A moment bootstrap for the extended Hubbard model on the simple cubic lattice at n = 1

Spin-½ electrons move on an infinite three-dimensional lattice. The bond vectors, in the lattice basis, are (1,0,0), (0,1,0), (0,0,1). Each site has six bonds.

  H = Σ_bonds [−t T_ij + V q_i q_j] + Σ_sites (U/2) q_i²,

with T_ij = Σ_σ (c†_iσ c_jσ + h.c.) and q_i = n_i − 1. Here t = 1, V = 1 and U = 4. There is n = 1 electron per site, and e is the ground-state energy per site. Which families of operators raise the lower bound on e most?

Bounds on e are rounded outwards (lower ones down, upper ones up), and a tiny safety margin can shift even round values. Gaps and percentages come from the rounded bounds.

For any operators O_a, the matrix ⟨O_a† O_b⟩ is positive semidefinite. The expectation values (moments) of a ground state averaged over the symmetries of H, particle–hole included, obey this. So the least energy of all symmetric moments that do, and that have the given density, is a lower bound, which a sum of squares certifies. Sites are named by position, so 100 is the site at (1,0,0). The equation of motion
  [c↑(111), H] = −[c↑(011) + c↑(101) + c↑(110) + c↑(112) + c↑(121) + c↑(211)] + 4(n↓(111) − ½) c↑(111) + [q(011) + q(101) + q(110) + q(112) + q(121) + q(211)] c↑(111)
suggests which O to try.

Positive density matrices on single bonds, kept throughout, give e ≥ −6.5208. At that optimum the amplitudes g = ⟨c†_i↑ c_j↑⟩ around a site have Σg² = 6 × 0.4983² ≈ 1.490, above Pauli's limit ⟨n↑⟩(1 − ⟨n↑⟩) = 0.500 × 0.500 ≈ 0.250. Operators are taken from windows: those of radius 0 to 2, counted in bonds, around the sites 000 001 hold 2, 12 and 38 sites. Taking as O every c_i and c†_i in the largest window gives −3.2025. That optimum has Σg² = 6 × 0.1866² ≈ 0.209. The site is empty, spin up, spin down or doubly occupied with probabilities 0.482, 0.018, 0.018 and 0.482, for which Cauchy–Schwarz allows 0.018(√0.482 + √0.482)² ≈ 0.035, so no state has these moments. Adding b_iσ = (2n_i,−σ − 1)c_iσ gives −2.7997. With windows of radius 0, 1 and 2 this bound is −6.5208, −3.0001 and −2.7997.

Upper bounds come from trial states. Uncorrelated sites, filled at random so as to minimize just the on-site terms, have energy 0. A Hartree–Fock state in a doubled cell (densities that differ by up to 1.65 on equivalent sites) gives e ≤ −1.7355. Separate rods holding 2/3 of the bonds, in matrix-product states of bond dimension 50, give e ≤ −0.9359. A gap is the distance from a lower bound to −1.7355, relative to the energy 1.7355 gained over the uncorrelated sites.

Each round now tries every remaining family and keeps the best. One-site operators fill the window of radius 2, and the others that of radius 1, which has 15 bonds. Here a pair i, j is a bond; a triple i, j, k is any three connected sites; l is two bonds from i; S is the spin. Adjoints and all spin components are included. The 4-site ρ is the density matrix of the sites 000 001 010 011. A ground state also has ⟨[H, O]⟩ = 0, which is tried for number-conserving O of low degree whose equation needs no new moments. Trials above a size limit were skipped. Each entry is the rise of the rounded lower bound, in percent of the distance 1.0642 from −2.7997 to the upper bound, and 0 stands for anything under 0.05.
family | new moments at first | round 1 | round 2 | round 3 | round 4 | round 5 | round 6
{n_i, n_i², S_i, c†_i c_j} | 87 | 23.2 | 3.4 | 6.1 | kept | kept | kept
{c_i c_i, c_i c_j} | 32 | 0 | 0 | 0 | 0 | 0 | 0
q_i c_j | 39 | 75.0 | kept | kept | kept | kept | kept
S_i c_j | 50 | 17.3 | 4.8 | kept | kept | kept | kept
c†_i c_j c_j | 39 | 1.8 | 0.5 | 0.3 | 2.1 | kept | kept
S_i S_j | 24 | 0 | 0 | 0 | 0 | 0 | 0
S_i b_j | 50 | 17.3 | 0.5 | 0.4 | 0.1 | 0 | 0.1
q_i b_j | 39 | 29.4 | 1.6 | 0.6 | 0.2 | 0.1 | 0.2
q_i q_j c_k | 350 | 0 | 0 | 0.4 | 0 | not tried | not tried
S_i c_l | 183 | 0 | 0.4 | 0.5 | 0.2 | 0.1 | 0.2
4-site ρ | 96 | 16.8 | 0.5 | 0 | 0 | 0 | 0
⟨[H, O]⟩ = 0 | 0 | no equations | no equations | no equations | 0.6 | 0.4 | kept
Once {n_i, n_i², S_i, c†_i c_j} is in, the gain from c†_i c_j c_j grows from 0.3% to 2.1%. Most of what q_i b_j offered in round 1 is also supplied by q_i c_j. Most of what {n_i, n_i², S_i, c†_i c_j} offered in round 1 is also supplied by q_i c_j.

In the ladder each row adds to those above it. The last columns are some uncertified means at one optimum. Sums and limits use their unrounded values.
added | moments | largest matrix | seconds for this solve alone | lower bound | gap | q_i² | T_ij | q_i q_j | S_i·S_j | Σg² | its Cauchy–Schwarz limit
bonds only | 7 | 4 | <0.1 | −6.5208 | 276% | 0.542 | 1.993 | −0.542 | −0.344 | 1.490 | 0.248
c_i | 15 | 38 | <0.1 | −3.2025 | 85% | 0.964 | 0.746 | −0.964 | −0.027 | 0.209 | 0.035
b_i | 29 | 76 | <0.1 | −2.7997 | 61% | 0.620 | 0.727 | −0.620 | −0.144 | 0.198 | 0.236
q_i c_j | 68 | 106 | 0.2 | −2.0015 | 15% | 0.693 | 0.574 | −0.556 | −0.087 | 0.123 | 0.213
S_i c_j | 131 | 136 | 0.3 | −1.9502 | 12% | 0.690 | 0.567 | −0.543 | −0.036 | 0.121 | 0.214
{n_i, n_i², S_i, c†_i c_j} | 210 | 136 | 0.6 | −1.8852 | 8.6% | 0.690 | 0.556 | −0.532 | −0.037 | 0.116 | 0.214
c†_i c_j c_j | 273 | 166 | 1 | −1.8632 | 7.4% | 0.718 | 0.544 | −0.555 | −0.034 | 0.111 | 0.203
⟨[H, O]⟩ = 0 | 273 | 166 | 0.7 | −1.8586 | 7.1% | 0.733 | 0.538 | −0.570 | −0.033 | 0.109 | 0.196
q_i b_j | 349 | 196 | 2 | −1.8561 | 6.9% | 0.742 | 0.536 | −0.578 | −0.031 | 0.108 | 0.191
all the others at once | 1464 | 400 | 18 | −1.8519 | 6.7% | 0.757 | 0.527 | −0.595 | −0.028 | 0.104 | 0.184
A spin with six neighbours has Σ_j S_i·S_j ≥ −2. In the row 'b_i', a site holds a spin with probability 0.380, which allows −0.760, yet the sum is −0.863. The later rows respect this to 0.01.

From the bound −1.8561 after round 6, leaving out c_i costs 0.3288; q_i c_j costs 0.2005; {n_i, n_i², S_i, c†_i c_j} costs 0.0777; b_i costs 0.0246; S_i c_j costs 0.0169; c†_i c_j c_j costs 0.0145; ⟨[H, O]⟩ = 0 costs 0.0064; q_i b_j costs 0.0025.

The gap 0.1164 of the best bound splits among the terms of H by the difference of their uncertified means:
term | coefficient per site | mean in the bound | in the best trial state | part of the gap
q_i² | 2 | 0.7573 | 0.8404 | 0.166
T_ij | −3 | 0.5274 | 0.4344 | 0.279
q_i q_j | 3 | −0.5947 | −0.7043 | −0.329

Result: −1.8519 ≤ e ≤ −1.7355, a gap of 6.7%.